Quantum Max Cut on a 4-regular graph with 12 vertices and 24 edges

On 12 qubits, hᵢⱼ = (1 − SWAPᵢⱼ)/2 projects on a singlet. Bound the top eigenvalue λ of Σ hᵢⱼ over the 24 edges 1–2, 1–3, 1–10, 1–12, 2–3, 2–5, 2–8, 3–4, 3–9, 4–5, 4–6, 4–12, 5–6, 5–8, 6–7, 6–11, 7–8, 7–9, 7–11, 8–9, 9–10, 10–11, 10–12, 11–12.

Bounds are rounded outwards (lower ones down, upper ones up). Percentages come from the printed bounds, and the share of λ that the matching achieves is rounded down.

Any state's score bounds λ from below. A maximum cut, {1,2,4,6,8,9,11} | {3,5,7,10,12}, misses 1–2, 2–8, 4–6, 6–11, 8–9, 10–12, and scores 18/2 as a product state. Singlets on the matching 1–2, 3–9, 4–5, 6–11, 7–8, 10–12 leave 1/4 on the other edges, and score 6 + 18/4 = 10.5.

From above, a star of d edges has Σh ≤ (d+1)/2, so the positive parts of 2⟨h⟩ − 1 form a fractional matching. Its dual, yᵢ + yⱼ ≥ 1 with y = 1/2 on every vertex, gives λ ≤ (24 + 6)/2 = 15.

Squares of Hermitian operators are nonnegative, and expand by h² = h and {hᵢⱼ, hᵢₖ} = (hᵢⱼ + hᵢₖ − hⱼₖ)/2. Images are under (4 9)(5 8)(6 7)(10 12).
  (3 − 2(h₃,₄ + h₃,₉))² = 9 − 6(h₃,₄ + h₃,₉) − 2h₄,₉, weight 7
  (3 − 2(h₃,₄ + h₄,₁₂))² = 9 − 6(h₃,₄ + h₄,₁₂) − 2h₃,₁₂, weight 1, 2 images
  (4 − 2(h₁,₁₀ + h₉,₁₀ + h₁₀,₁₁) − h₁₀,₁₂)² = 16 − 7(h₁,₁₀ + h₉,₁₀ + h₁₀,₁₁) − 4h₁₀,₁₂ − 2(h₁,₉ + h₁,₁₁ + h₉,₁₁) − (h₁,₁₂ + h₉,₁₂ + h₁₁,₁₂), weight 6, 2 images
  (3 − 2(h₁,₂ + h₁,₃ + h₂,₃))² = 9 − 6(h₁,₂ + h₁,₃ + h₂,₃), weight 8
  (3 − 2(h₂,₅ + h₂,₈ + h₅,₈))² = 9 − 6(h₂,₅ + h₂,₈ + h₅,₈), weight 8
  (3 − 2(h₄,₅ + h₄,₆ + h₅,₆))² = 9 − 6(h₄,₅ + h₄,₆ + h₅,₆), weight 8, 2 images
  (3 − 2(h₆,₇ + h₆,₁₁ + h₇,₁₁))² = 9 − 6(h₆,₇ + h₆,₁₁ + h₇,₁₁), weight 8
The weighted sum is ≥ 0, with constant 7×9 + 2×9 + 2×6×16 + 8×9 + 8×9 + 2×8×9 + 8×9 = 633. Dropping non-edges, each coefficient of −h should reach 48:
  1–2: 8×6 = 48
  1–3: 8×6 = 48
  1–10, 1–12: 6×7 + 6×1 = 48
  2–3: 8×6 = 48
  2–5, 2–8: 8×6 = 48
  3–4, 3–9: 7×6 + 6 = 48
  4–5, 8–9: 8×6 = 48
  4–6, 7–9: 8×6 = 48
  4–12, 9–10: 6 + 6×7 = 48
  5–6, 7–8: 8×6 = 48
  5–8: 8×6 = 48
  6–7: 8×6 = 48
  6–11, 7–11: 8×6 = 48
  10–11, 11–12: 6×7 + 6×1 = 48
  10–12: 2×6×4 = 48
So λ ≤ 633/48 = 13.1875.

Diagonalization certifies 12.0798 ≤ λ ≤ 12.0799. Measured from the lower end, the stars are 24% off and these squares 9.2%. At level k of a hierarchy, a semidefinite program finds the best sum of squares of degree-k polynomials in Paulis or swaps:
  Pauli level 1 (38 moments): λ ≤ 16.6284, 38% off
  swap level 1 (803 moments, 0.3 s): λ ≤ 12.6100, 4.4% off
  Pauli level 2 (803 moments, 0.8 s): λ ≤ 12.3661, 2.4% off

Uncertified ⟨h⟩ at swap level 1 (in brackets, the top eigenstate), for one edge of each symmetry class: 0.51 (0.53) on 1–2, 0.48 (0.59) on 1–3, 0.62 (0.59) on 1–10, 0.46 (0.20) on 2–3, 0.53 (0.57) on 2–5, 0.64 (0.65) on 3–4, 0.42 (0.21) on 4–5, 0.44 (0.41) on 4–6, 0.66 (0.74) on 4–12, 0.64 (0.78) on 5–6, 0.43 (0.31) on 5–8, 0.53 (0.31) on 6–7, 0.48 (0.50) on 6–11, 0.62 (0.58) on 10–11, 0.15 (0.09) on 10–12. The relaxation puts 12.023 on the 36 pairs within {1,3,4,6,7,9,10,11,12}, where a total spin ≥ 1/2 allows (9 − 1)(9 + 3)/8 = 12. That constraint alone gains almost nothing.

Total spin 6 scores 0. For each lower total spin S, the top eigenvalue, and its bound from swap level 1 with ⟨hS²⟩ = S(S+1)⟨h⟩ imposed:
  S = 5, irrep [11,1], dimension 12 − 1 = 11: x/2 ≈ 3.335, where x³ − 12x² + 42x − 43 = 0; bound 3.542
  S = 4, irrep [10,2], dimension 66 − 12 = 54: 6.247; bound 6.709
  S = 3, irrep [9,3], dimension 220 − 66 = 154: 8.768; bound 9.154
  S = 2, irrep [8,4], dimension 495 − 220 = 275: 10.532; bound 10.971
  S = 1, irrep [7,5], dimension 792 − 495 = 297: 11.699; bound 12.178
  S = 0, irrep [6,6], dimension 924 − 792 = 132: 12.080; bound 12.603
Only S = 0 and 1 have bounds reaching λ.

By the printed squares alone, the matching achieves 10.5/13.1875 ≥ 79.6% of λ.